A Delsarte–Yudin test of the axes through an eigenspace embedding of the affine polar graph VO⁺(8, 2) as a ground state of 1/r on ℝP¹¹⁹

N = 256 undirected axes in ℝ¹²⁰ act as classical particles. Two at an angle θ have the distance r = sin θ. The energy E sums 1/r over all 32640 pairs, and E₀ is its minimum. The candidate is the axes through the vertices of the affine polar graph VO⁺(8, 2), which is distance-regular with intersection array {135, 64; 1, 72}, projected on the eigenspace −9 of its adjacency matrix and normalized.

Bounds are rounded outwards (lower ones down, upper ones up).

A vertex has 135, 120 others at graph distances 1, 2. The eigenvalue equation for the inner products t_i at distance i reads 135t₁ = −9, 1 + 70t₁ + 64t₂ = −9t₁, so they are −1/15, 1/15. Their squares sum to 32/15 over all vertices, which confirms the dimension 256/(32/15) = 120. For axes these inner products are squared.

With t = cos²θ, a pair has f(t) = 1/(1 − t)^(1/2). The zonal polynomials of ℝP¹¹⁹ are P₁ = (120t − 1)/119, P₂ = (15128t² − 732t + 3)/14399, P₃ = (666624t³ − 78120t² + 1860t − 5)/590359, … Decimals are calculated from unrounded values, and then rounded.
t | partners n | f | P₁ | P₂ | P₃
1/225 | 255 | 1.002229657 | −1/255 | 329/104135625 | 3.0186×10⁻⁶
So E/N = ½ Σ n f = 127.7842813. The candidate's structure factors S_k = 1 + Σ n P_k are S₁ = 0, S₂ = 408704/408375, S₃ = 1.0008, so it's a 1-design. Any configuration's S_k are sums of squares, and for h = Σ c_k P_k,
2E/N = 256c₀ − h(1) + Σ n (f − h) + Σ_(k≥1) c_k S_k.
A bound needs h ≤ f and c₁, c₂, … ≥ 0.

Equality needs h to touch f at the candidate's value of t, tangentially. That takes degree 1, which the design's strength covers. At t = 1/225, f = 1.002229657 and f′ = 0.5033519484, so the tangent is h = 1.004187137 + 0.4991573488 P₁. The slack f − h = (t − 1/225)² f⁽²⁾(ξ)/2 is nonnegative, like every derivative of f.

Hence E₀/N ≥ (256c₀ − h(1))/2 ≈ (256 × 1.004187137 − 1.503344486)/2. Both slack sums vanish exactly on the candidate, so it is a ground state, and 127.784281 ≤ E₀/N ≤ 127.784282. Newton's products have no negative coefficient on P₁, P₂, …, so the proof works for every f with nonnegative derivatives: the candidate is universally optimal in Cohn and Kumar's sense.